Quantum bond vibrations in a C₁₈H₁₂ skeleton with two five-membered rings and two seven-membered rings

In a Su–Schrieffer–Heeger model without Coulomb terms, 18 π electrons in all, each of spin ½, move on 18 carbon atoms, bonded along 1–2–3–4–5–1, 3–10–11–12–13–14–15–16–17–18–14, 4–6–7–8–9–10, 9–15. The one-electron matrix h has −t on each of the 21 bonds, and each t is the coordinate of its own untruncated oscillator, with the potential (t − 1)²/κ and the quantum ω. In units of an unstrained bond's hopping, κ = 0.5 and ω = 0.2. Enclose the ground energy E, counted from the free oscillators' zero-point energy.

Bounds are rounded outwards (lower ones down, upper ones up), and both terms of a bond's energy are rounded so as to lower it. The tables' gaps come from the printed numbers.

At t = 1, det(x + h) = (x − 1)(x⁸ + 2x⁷ − 8x⁶ − 16x⁵ + 16x⁴ + 33x³ − 4x² − 12x − 1)(x⁹ − x⁸ − 10x⁷ + 8x⁶ + 32x⁵ − 21x⁴ − 37x³ + 20x² + 11x − 5). The occupied Hückel levels are −2.483, −2.212, −1.710, −1.646, −1.383, −1.000, −0.737, −0.686, −0.395, which before rounding give −24.502. A Lewis structure that doubles 1–5, 2–3, 4–6, 7–8, 9–15, 10–11, 12–13, 14–18, 16–17, at t = 1.5, gives E ≤ −9·2.5 = −22.5.

At any geometry the electrons' energy is at least −tr|X|, with X = h − μ, and tr|X| ≤ tr(A + XA⁻¹X)/2 for every matrix A > 0. That is quadratic in the t's, so H lies above a set of softened harmonic oscillators. For μ = 0 and a diagonal A, each atom adds −A/2. A bond gains −ct², with c the mean of 1/A on its two atoms, and its ground energy is −c/(1 − κc) + (ω/2)(√(1 − κc) − 1).
A = 2, as in McClelland's bound, gives E ≥ −18·1 − 21(0.6667 + 0.0134) = −32.2821. Better, take A = 1.9 on the twelve atoms with two bonds and 2.3 on the six atoms with three bonds:
eight bonds of type 2–2: c = 10/19, 1 − κc = 14/19, energy −0.7143 − 0.0142
eight bonds of type 2–3: c = 210/437, 1 − κc = 332/437, energy −0.6326 − 0.0129
five bonds of type 3–3: c = 10/23, 1 − κc = 18/23, energy −0.5556 − 0.0116
So E ≥ −(12·1.9 + 6·2.3)/2 − 8·0.7285 − 8·0.6455 − 5·0.5672 = −32.128.

From above, relaxing the bonds to t = 1 + κp, with p the bond order, moves the levels to −3.16, −2.84, −2.22, −2.17, −1.82, −1.29, −0.94, −0.94, −0.54, at an elastic cost of 3.669. From the unrounded levels, that determinant gives E ≤ −28.158, and mixing in states with one phonon and one electron–hole pair gives E ≤ −28.269 (20 ms). The unrounded levels' HOMO–LUMO gap goes from 0.483 to 0.706. The tables give upper minus lower bound relative to the upper bound's gain over Hückel, here 3.767. The choice A = |X|, with μ at the Fermi level, makes the inequality exact at one geometry. At the relaxed one its diagonal is 1.72, 1.63, 1.94, 1.99, 1.63, 1.65, 1.74, 1.65, 1.97, 1.97, 1.65, 1.74, 1.65, 1.99, 1.94, 1.63, 1.72, 1.63. The first two rows are worked above, and each later bound is a separate certificate with a full matrix A.
A | E ≥ | gap
a number | −32.2821 | 107%
by number of bonds | −32.128 | 102%
|X| with every t ≈ 1.29 | −28.779 | 14%
|X| at the relaxed geometry | −28.692 | 11%
optimized (30 ms) | −28.660 | 10%

At the relaxed geometry the comparison potential touches the true one and is convex, so for classical nuclei that geometry is the global minimum (to 10⁻⁶ in energy). The optimized A leaves frequencies of 0.66 to 0.88 times ω. Against the determinant it loses 0.502, 5.0% of that in the potential's minimum and 95.0% in zero-point energy, while the phonon admixture gains 0.111. Uncertified:
bonds | Hückel p | relaxed t | mean t in the lower bound
1–2, 16–17 | 0.62 | 1.30 | 1.30
1–5, 17–18 | 0.69 | 1.35 | 1.34
2–3, 15–16 | 0.64 | 1.33 | 1.32
3–4, 14–15 | 0.41 | 1.19 | 1.20
3–10, 9–15 | 0.50 | 1.25 | 1.24
4–5, 14–18 | 0.56 | 1.27 | 1.27
4–6, 13–14 | 0.61 | 1.32 | 1.30
6–7, 12–13 | 0.61 | 1.30 | 1.30
7–8, 11–12 | 0.69 | 1.36 | 1.34
8–9, 10–11 | 0.54 | 1.26 | 1.27
9–10 | 0.52 | 1.27 | 1.25

one change | range of relaxed t | E ≥, relaxed A | E ≥, optimized A | E ≤ | gap
ω = 0.03 | as above | −28.239 | −28.238 | −28.177 | 1.7%
ω = 0.3 | as above | −28.959 | −28.894 | −28.315 | 15%
ω = 0.5 | as above | −29.493 | −29.337 | −28.396 | 24%
ω = 1 | as above | −30.826 | −30.353 | −28.553 | 44%
κ = 0.1 | 1.04 to 1.07 | −25.352 | −25.350 | −25.259 | 12%
κ = 0.2 | 1.08 to 1.14 | −26.195 | −26.187 | −26.013 | 12%
κ = 0.3 | 1.12 to 1.21 | −27.032 | −27.017 | −26.766 | 11%
κ = 1.2 | 1.41 to 1.91 | unstable | −34.329 | −33.526 | 8.9%
κ = 1.5 | 1.48 to 2.19 | unstable | −36.753 | −35.799 | 8.4%